Error bounds on the double occupancy of S6 in tetrathiafulvalene

Tetrathiafulvalene, C₆H₄S₄, has the SMILES C1=CSC(=C2SC=CS2)S1, whose order numbers its heavy atoms. It is held planar, with these (y, z) in Å and their images under y → −y and z → −z: C1 (0.67, −3.15), S3 (−1.46, −1.62), C4 (0, −0.67). Hydrogens lie on the outer bisectors, with C–H = 1.09 Å. Ĥ is the Coulomb Hamiltonian of 14 π electrons (90 more are frozen) in 10 orbitals: π₁² π₂² π₃² π₄² π₅² π₆² π₇² of Hartree–Fock (RHF) in 6-31G, and the 3 virtual π combinations closest to the STO-3G space. Its rounded integrals define a finite-basis problem, not the continuum one. Energies are in mEh, with totals counted from E(RHF) = −1819.230 Eh. The Fock levels are π₁ −581 (21% each on C4 and C5), π₂ −528, π₃ −438 (17% each on C4 and C5), π₄ −418, π₅ −401, π₆ −338, π₇ −245, π₈ 240 (42% each on C4 and C5), π₉ 243 and π₁₀ 244. Percentages are uncertified weights of orbitals on atoms and, below, of vectors in excitations i → a of the RHF determinant (only the largest are listed).

ψ is the lowest of 1280 ¹Ag states (in D₂h), and A is the double occupancy of S6, n↑n↓ in its atomic π orbital, averaged over its D₂h images. Operators are projected on these states. Atomic orbitals are the valence STO-3G functions, projected on the active orbitals and Löwdin-orthogonalized. Enclose ⟨A⟩ in ψ from the means E, a and standard deviations σ, Δ of Ĥ, A in trial states φ: Ritz vectors in the Hartree–Fock determinant's Krylov spaces. A sharp floor under the second level may be used. Bounds are rounded outwards. Widths are taken from the printed bounds; other table entries, intermediate steps and diagnostics use unrounded values.

As an exception, ratios quoted in the text come from the printed numbers. Bounds on sin θ are rounded up, and the worst-case cos θ down.

On the ¹Ag states, verified factorizations give A₋ = 0 ≤ A ≤ A₊ = 1. The determinant's Δ² = 0.173² is 27% π₅ → π₁₀, 25% π₂ → π₈ and 24% π₄ → π₉, and its σ² = 248² is 12% π₃ π₆ → π₉ π₁₀, 8.5% π₂ π₃ → π₉ π₁₀ and 6.4% π₃ π₇ → π₈². The second ¹Ag level (12% π₆ π₇ → π₉ π₁₀), rounded down, is β = 305. A verified Cholesky factorization of Ĥ − β plus a rank-one term proves that only ψ lies below it (this step needs the whole matrix, and is not timed below).

Write ψ = φ cos θ + χ sin θ, with χ ⊥ φ. Any admixture of levels above β adds to the spread of φ's energy, so (Temple, Eckart) tan θ ≤ σ/(β − E), which for Krylov 2 is 100.3/(305 + 75.6): at worst, sin θ = 0.255 and cos θ = 0.9669. If B ⪰ 0 has mean b in φ, Cauchy–Schwarz gives ⟨B⟩ ≥ ⟨ψ|B|φ⟩²/b ≥ (b cos θ − Δ sin θ)²/b for a positive bracket (Weinhold). Here a = 0.852 and Δ = 0.1749. For B = A the bracket is 0.852×0.9669 − 0.1749×0.255 = 0.779, so ⟨A⟩ ≥ 0.779²/0.852 ≈ 0.71. For B = 1 − A the bracket is 0.148×0.9669 − 0.1749×0.255 = 0.099, so ⟨A⟩ ≤ 1 − 0.099²/0.148 ≈ 0.94.

The same steps for each trial state, with the milliseconds taken to find it, give:
φ | dimension | ms | E | σ | a | Δ | sin θ ≤ | lower | upper
RHF | 1 | <0.1 | 0.0 | 248 | 0.854 | 0.173 | 0.632 | 0.35 | A₊
Krylov 2 | 2 | 1 | −75.6 | 100 | 0.852 | 0.175 | 0.255 | 0.71 | 0.94
Krylov 4 | 4 | 2 | −84.3 | 17.5 | 0.856 | 0.174 | 0.0450 | 0.838 | 0.872
Krylov 6 | 6 | 3 | −84.5 | 3.96 | 0.8580 | 0.173 | 0.0102 | 0.8543 | 0.8615
Krylov 8 | 8 | 5 | −84.5 | 1.55 | 0.8590 | 0.173 | 0.00397 | 0.8576 | 0.8604
Krylov 12 | 12 | 7 | −84.5 | 0.0854 | 0.85942 | 0.172 | 0.000220 | 0.85934 | 0.85950

The RHF value, 0.854089, is first excluded by Krylov 6, and Krylov 12 proves that correlation in this space raises ⟨A⟩ by 0.00525 to 0.00542. The width at Krylov 12 is 3.0% of 0.00533, the distance from RHF's 0.85409 to the uncertified true 0.85942.

Diagonalization (uncertified) gives E₀ = −84.55 and ⟨A⟩ = 0.859416, and locates the slack. For some of the trial states, the table compares the bound on sin θ that an exact E₀ would allow with the true value, and then shows what the error χ is made of and how much it changes ⟨A⟩:
φ | E − E₀ | Eckart's √((E − E₀)/(β − E₀)) | true sin θ | χ | cosine of χ and (A − a)φ | linear term, sin 2θ ⟨χ, Aφ⟩ | ⟨A⟩ − a
Krylov 2 | 8.9 | 0.16 | 0.10 | 52% doubles | 0.23 | 0.0081 | 0.0075
Krylov 4 | 0.26 | 0.026 | 0.018 | 40% doubles | 0.54 | 0.0034 | 0.0034
Krylov 6 | 0.016 | 0.0065 | 0.0055 | 77% singles | 0.77 | 0.0015 | 0.0014
Krylov 8 | 0.0020 | 0.0023 | 0.0018 | 54% singles | 0.69 | 0.00042 | 0.00042

At Krylov 4, the bound on sin θ is 2.5 times the truth: it allows for an error only 390 above E₀, while the root-mean-square excitation is 947.

With Krylov 12's sin θ ≤ 0.000220, the same quantity at some other places (* averaged over equivalent places) is bounded too:
place | range | RHF | a | Δ | lower | upper
C1* | [0, 1] | 0.2881 | 0.20047 | 0.175 | 0.20039 | 0.20055
C4* | [0, 1] | 0.3342 | 0.25371 | 0.265 | 0.25359 | 0.25383

This proves the order C1 < C4 < S6.